When does the well r/(1 + r)¹⁰ first bind in the s wave? Pointwise and averaged bounds

Take H = −∇² − g v(r) (ħ = 1, mass ½) in the continuum in three dimensions, with v(r) = r/(1 + r)¹⁰. Bound states with ℓ = 0 appear at g = g₁, g₂, …. Write the radial function at zero energy as f/r, and bound g₁ by iterating from f₀ = 1 − 1/(1 + r)². Compare the start 1 − 1/(1 + r)³, and the case of v multiplied by 1/(1 + r)².

Bounds are rounded outwards (lower ones down, upper ones up), and Temple's parameter ρ is rounded down. Errors and gaps come from the printed numbers.

Let h = Gf be the bounded solution of −h″ = v f with h(0) = 0. G has a positive kernel and eigenvalues 1/gⱼ, so g₁ lies between the extremes of f/Gf for any positive f (Collatz–Wielandt). Put fₙ₊₁ = Gfₙ and y = 1 + r.

v f₀ = 1/y⁹ − 1/y¹⁰ − 1/y¹¹ + 1/y¹²
f₁ = 3/1540 − 1/(56y⁷) + 1/(72y⁸) + 1/(90y⁹) − 1/(110y¹⁰)
f₀/f₁ has an interior minimum just above 342 at r ≈ 0.30, and has its maximum 1/(3/1540) = 1540/3 ≈ 513.33 at r = ∞. Then f₂ and f₃ are found in the same way, but not written out.

G is symmetric, so aᵢ₊ⱼ = ∫₀^∞ v fᵢ fⱼ dr depends only on i + j, and each aₖ/aₖ₊₁ is a Rayleigh quotient above g₁.
a₀ = 1/8 − 1/9 − 1/5 + 2/11 + 1/12 − 1/13 = 109/51480 ≈ 0.002117327
a₁ = 11591/1969783200 ≈ 5.884404×10⁻⁶, a₀/a₁ = 54218780/150683 ≈ 359.8202
a₂ ≈ 1.64112545×10⁻⁸, a₁/a₂ ≈ 358.5591
a₃ ≈ 4.57879356×10⁻¹¹, a₂/a₃ ≈ 358.4187
a₄ ≈ 1.27756897×10⁻¹³, a₃/a₄ ≈ 358.3989

Temple's inequality needs a number ρ ≤ g₂. Here Tr G = ∫ r v dr = 1/252 ≈ 0.0039683, so g₁ ≤ a₁/a₂ ≤ 358.6 gives g₂ ≥ 1/(1/252 − 1/358.6) ≥ 847. With ρ = 847, g₁ ≥ (ρaₖ₊₁ − aₖ)/(ρaₖ₊₂ − aₖ₊₁) if the numerator is positive, and k = 0 gives about 0.00286676/(8.01593×10⁻⁶). The row for fₙ gives the extremes of fₙ₋₁/fₙ, and then Temple's lower and Rayleigh's upper bound from the unrounded moments up to a₂ₙ, each pair with its relative gap.

iterate | least ratio | greatest | gap/g₁ | Temple | Rayleigh | gap/g₁
f₁ | 342 | 514 | 48% | 357.63 | 358.56 | 0.26%
f₂ | 355.8 | 366.2 | 2.9% | 358.384 | 358.3990 | 0.0042%
f₃ | 357.74 | 359.36 | 0.45% | 358.39477 | 358.39518 | 0.00011%

A validated node count gives 358.395059 < g₁ < 358.395060, and g₂ ≈ 1975. Measured from the middle of that interval, the last step divided the least ratio's error by 4.0 and Rayleigh's by 33. Knowing g₂ ≥ 1975 would raise Temple's bound at f₂ to 358.39454, and cut its error from 0.0031% to 0.00014%.

Starting instead from f₀ = 1 − 1/(1 + r)³:
v f₀ = 1/y⁹ − 1/y¹⁰ − 1/y¹² + 1/y¹³
f₁ = 17/6930 − 1/(56y⁷) + 1/(72y⁸) + 1/(110y¹⁰) − 1/(132y¹¹)
f₀/f₁ has an interior minimum just above 347 at r ≈ 0.43, and has its maximum, from the slopes, 3/(5/792) = 2376/5 = 475.2 at r = 0. Then f₂ is found in the same way, but not written out.
a₀ = 1/8 − 1/9 − 2/11 + 1/6 + 1/14 − 1/15 = 97/27720 ≈ 0.003499278
a₁ ≈ 9.7482098×10⁻⁶, a₀/a₁ = 285362748/794957 ≈ 358.9663
a₂ ≈ 2.7196085×10⁻⁸, a₁/a₂ ≈ 358.4417
So a₁/a₂ gives g₁ ≤ 358.442, an error of 0.013% instead of 0.046%, and f₁/f₂ lies between 357.3 and 363.4, a gap of 1.7% instead of 2.9%.

For v multiplied by 1/(1 + r)², from f₀ = 1 − 1/(1 + r)²:
v f₀ = 1/y¹¹ − 1/y¹² − 1/y¹³ + 1/y¹⁴
f₁ = 1/1170 − 1/(90y⁹) + 1/(110y¹⁰) + 1/(132y¹¹) − 1/(156y¹²)
f₀/f₁ has an interior minimum just above 649 at r ≈ 0.19, and has its maximum 1/(1/1170) = 1170 at r = ∞. Then f₂ is found in the same way, but not written out.
a₀ = 1/10 − 1/11 − 1/6 + 2/13 + 1/14 − 1/15 = 31/30030 ≈ 0.001032301
a₁ = 1367/930547800 ≈ 1.469027×10⁻⁶, a₀/a₁ = 10566660/15037 ≈ 702.7106
a₂ ≈ 2.1063816×10⁻⁹, a₁/a₂ ≈ 697.4174
a₃ ≈ 3.0231995×10⁻¹², a₂/a₃ ≈ 696.7392
a₄ ≈ 4.3397222×10⁻¹⁵, a₃/a₄ ≈ 696.6343
Tr G = 1/495 ≈ 0.0020202 and g₁ ≤ a₁/a₂ ≤ 697.5 allow ρ = 1705. Temple's quotient at f₂ is about (3.048174×10⁻⁹)/(4.376027×10⁻¹²), so the moments give 696.561 ≤ g₁ ≤ 696.635, while f₁/f₂ lies between 686 and 719. These gaps are 0.011% and 4.7% of the node count's g₁ ≈ 696.6.